25 + 12 unequal charges on the sphere S⁵ with the Riesz repulsion 1/r²

37 classical particles lie on the unit sphere in ℝ⁶: 25 of kind A with charge q = 1 and 12 of kind B with charge q = 2. A pair at chord distance r has the energy qq′ times 1/r². Enclose the lowest total energy E₀.

Bounds are rounded outwards (lower ones down, upper ones up). Unless stated otherwise, gaps come from the printed bounds.

With t = x·y = 1 − r²/2, two unit charges have f(t) = 1/(2 − 2t). The zonal polynomials of S⁵ are P₁ = t, P₂ = (6t² − 1)/5, P₃ = (8t³ − 3t)/5, P₄ = (80t⁴ − 48t² + 3)/35, … By the addition theorem, Σ_ij z_i z_j P_k(t_ij) ≥ 0 for any weights z.

First take z = q. Then any h = Σ c_k P_k ≤ f with c₁, c₂, … ≥ 0 gives E₀ ≥ [2401c₀ − 73h(1)]/2, as Σq = 49 and Σq² = 73. That is the Delsarte–Yudin problem for M = 2401/73 ≈ 32.89 equal particles. If their low multipoles vanished, a particle's partners would have Σ t^j = M⟨t^j⟩ − 1, with the uniform average ⟨t^j⟩, that is −1, 4.4817, −1, 1.0557, −1, … The best h of degree m touches f at the nodes t of their Gauss or Radau rule, with weights w, and proves 36.5 Σ w f. The table uses the unrounded t and w.
m | t (w) | f(t) | lower bound
1 | −0.031 (31.89) | 0.4848 | 564.3
2 | −1 (4.13), 0.113 (27.76) | 0.2500, 0.5635 | 608.6
3 | −0.476 (13.2), 0.283 (18.69) | 0.3388, 0.6970 | 638.69
4 | −1 (0.5), −0.412 (13.99), 0.303 (17.39) | 0.2500, 0.3540, 0.7176 | 640.96

A single h touches f at the same t for all pairs, whatever their charges. Instead give pairs of the kinds a and b their own h_ab = c_ab + Σ G_k[a, b] P_k ≤ f. If the matrices G_k are positive semidefinite, each multipole term T_k = ½ Σ_ij q_i q_j G_k[a_i, a_j] P_k(t_ij) is nonnegative, and E is a constant plus Σ_pairs qq′(f − h_ab) + Σ T_k. A certificate of degree 4, checked in interval arithmetic, is
h_AA = 0.61357 + 0.7553 P₁ + 0.6802 P₂ + 0.4638 P₃ + 0.1753 P₄
h_AB = 0.60613 + 0.7115 P₁ + 0.5968 P₂ + 0.353 P₃ + 0.1095 P₄
h_BB = 0.59696 + 0.6704 P₁ + 0.5237 P₂ + 0.2687 P₃ + 0.0684 P₄
The G_k pass an exact positivity test, with determinants 0.00012, 5.1×10⁻⁵, 1.4×10⁻⁵, 2.7×10⁻⁷. The constant is qq′c_ab for each pair, less ½q² Σ_k G_k[a, a] for each particle:
E₀ ≥ 300 × 0.61357 + 600 × 0.60613 + 264 × 0.59696 − 12.5 × 2.0746 − 24 × 1.5312 = 642.66514.

Semidefinite programs give the best certificates. The middle columns are the dual optimum's nearest shell with at least 0.05 partners, as t (partners), and are uncertified.
degree | A around A | A around B | B around B | lower bound | seconds
1 | −0.011 (24) | −0.032 (25) | −0.053 (11) | 564.4 | 0.07
2 | 0.147 (20.06) | 0.112 (22.48) | 0.075 (9.31) | 608.9 | 0.1
4 | 0.408 (10.33) | 0.297 (14.53) | 0.194 (6.94) | 642.690 | 0.2
5 | 0.396 (11.84) | 0.303 (12.57) | 0.206 (7.83) | 642.775 | 0.2
9 | 0.396 (11.84) | 0.303 (12.57) | 0.206 (7.83) | 642.775 | 0.4
16 | 0.396 (11.84) | 0.303 (12.57) | 0.206 (7.83) | 642.775 | 0.7

The best of 800 numerical descents has its nearest pairs in these ranges (up to four in a row).
pairs | t (partners) | energy of all such pairs
A around A | 0.53 to 0.31 (11.12), 0.14 to 0.09 (0.4), 0.03 (0.48), −0.2 to −0.3 (5.6) | 175.595
A around B | 0.38 to 0.26 (12.08), 0.11 (0.33), −0.05 (0.33), −0.26 to −0.48 (10.83) | 328.946
B around B | 0.22 to 0.18 (7.67), −0.56 to −0.63 (3.33) | 139.143
So 642.775 ≤ E₀ ≤ 643.684. Relative to the correlation energy (the 132.3 saved over random positions), the gap is 2.1% with a single h of degree 4, and with matrices 60% at degree 1, 26% at 2, 0.75% at 4, 0.69% at 5, 0.69% at 9 and 0.69% at 16.

From unrounded values, the last gap comes from f − h on AB pairs (34%), f − h on AA pairs (28%), T₄ (17%), T₃ (11%) and other terms, each no larger (10% in all). In the degree-16 certificate, the top eigenvectors of G₁, G₂, …, times the charges, weight a B 1.88, 1.73, 1.47, 1.05, −0.11 times as much as an A, against the charge ratio 2.